Three bosons in a triple well, in one dimension

Three bosons (ħ = m = 1) move in the continuum on the whole line, in the potential v(x) = −4/cosh²((x + 2)/0.75) − 5/cosh²(x/0.75) − 4.5/cosh²((x − 2)/0.75). They have the softened dipolar repulsion w(r) = 0.5/(r² + 1)^(3/2). E is the lowest level, and E′ the second level.

Bounds, including those on v, orbital energies and Onsager's cost, are rounded outwards (lower ones down, upper ones up). Gaps and the percentage recovered come from the printed numbers.

Cutting the line at ±6 with Neumann conditions can only lower E, and v ≥ −0.001 outside. With one, two or three particles out there, their repulsion dropped and the rest bounded as below, the energy is at least −7.060 − 0.001 = −7.061, −3.668 − 2 × 0.001 = −3.670 or −3 × 0.001 = −0.003. So a lower bound for |x| < 6 holds on the whole line, up to −7.061.

Inside the cuts, orbitals 1 to 4 have energies of at least −3.668, −3.052, −2.661, −1.267. Dropping w gives E ≥ −3 × 3.668 = −11.004.

Onsager: w is positive definite, so the three particles with countercharges 0.2, 1.7 and 0.7 at −2, 0 and 2 have energy ≥ 0, self-terms included. In place of their repulsion, v gains 0.2w(|x + 2|) + 1.7w(|x|) + 0.7w(|x − 2|), at a cost of ½(3 + 0.2² + 1.7² + 0.7²)w(0) + 1.53w(2) + 0.14w(4) ≤ 1.675. The new levels inside the cuts give E ≥ −3 × 3.019 − 1.675 = −10.732, recovering 35% of w's effect (about 0.770).

A preliminary trial state gives E ≤ −10.23. Bazley's inequality w ≥ P[P(w + c)⁻¹P]⁻¹P − c holds for any projection P and shift c > 0. If P keeps the orbital products with energy under the cutoff −10.23 + 3c, all others stay at or above −10.23, and a finite matrix gives the bound. Projected singly, the pairs in the orbitals (1,1,1), even or odd under exchange, would trade means for harmonic means:
pair | number | ⟨w⟩ | 1/⟨1/(w + 0.05)⟩ − 0.05
(1,1) even | 3 | 0.296 | 0.190
First order is about −11.004 + 3 × 0.296 ≈ −10.116. The cutoff −10.08 keeps two states and gives −10.412. The best trial state's main configurations in the first eight orbitals have these uncertified weights.
orbitals | energy | in that matrix's lowest state | in the best trial state
(1,1,1) | −3 × 3.668 = −11.004 | 0.8931 | 0.8354
(1,1,2) | −2 × 3.668 − 3.052 = −10.388 | 0.1069 | 0.1083
(1,1,3) | −2 × 3.668 − 2.661 = −9.997 | left out | 0.0466
(1,2,2) | −3.668 − 2 × 3.052 = −9.772 | left out | 0.0077
(1,2,3) | −3.668 − 3.052 − 2.661 = −9.381 | left out | 0.0006
(1,1,4) | −2 × 3.668 − 1.267 = −8.603 | left out | 0.0003
(1,2,4) | −3.668 − 3.052 − 1.267 = −7.987 | left out | 0.0003
all others | – | under 0.0005 | 0.0008

Rayleigh–Ritz with walls at ±6 gives upper bounds, and gaps are relative to w's effect, 0.770.
c | cutoff | Neumann states | lower | upper | gap | time
0.05 | −10.08 | 2 | −10.42 | −10.18 | 31% | 0.095 s
0.3 | −9.33 | 5 | −10.274 | −10.228 | 6.0% | 0.11 s
1 | −7.23 | 16 | −10.245 | −10.231 | 1.8% | 90 ms
2 | −4.23 | 66 | −10.2356 | −10.2332 | 0.31% | 0.11 s
3 | −1.23 | 178 | −10.23435 | −10.23361 | 0.096% | 0.15 s
7 | 10.77 | 1103 | −10.233816 | −10.233790 | 0.0034% | 1.4 s
At the fixed cutoff −1.23, c = 0.15 gives −10.24057, c = 1.5 gives −10.23499, c = 3 gives −10.23435 and c = 3.3 gives only the omitted states' −1.23 − 3 × 3.3 = −11.13. Altogether −10.233816 ≤ E ≤ −10.233790.

The same method encloses the other states.
state | bound without w (inside the cuts) | main orbitals and weight | lower | upper | minus E
second level | −10.388 | (1,1,2), 83% | −9.757667 | −9.757639 | [0.476123, 0.476177]
third level | −9.997 | (1,1,3), 70% | −9.468320 | −9.468293 | [0.765470, 0.765523]

Other repulsions give:
w | E | E′ − E
0.05/(r² + 1)^(3/2) | [−10.91324, −10.91323] | [0.59000, 0.59002]
0.125/(r² + 1)^(3/2) | [−10.78567, −10.78564] | [0.55590, 0.55595]
0.25/(r² + 1)^(3/2) | [−10.58521, −10.58515] | [0.51307, 0.51318]
0.75/(r² + 1)^(3/2) | [−9.94278, −9.94262] | [0.46758, 0.46792]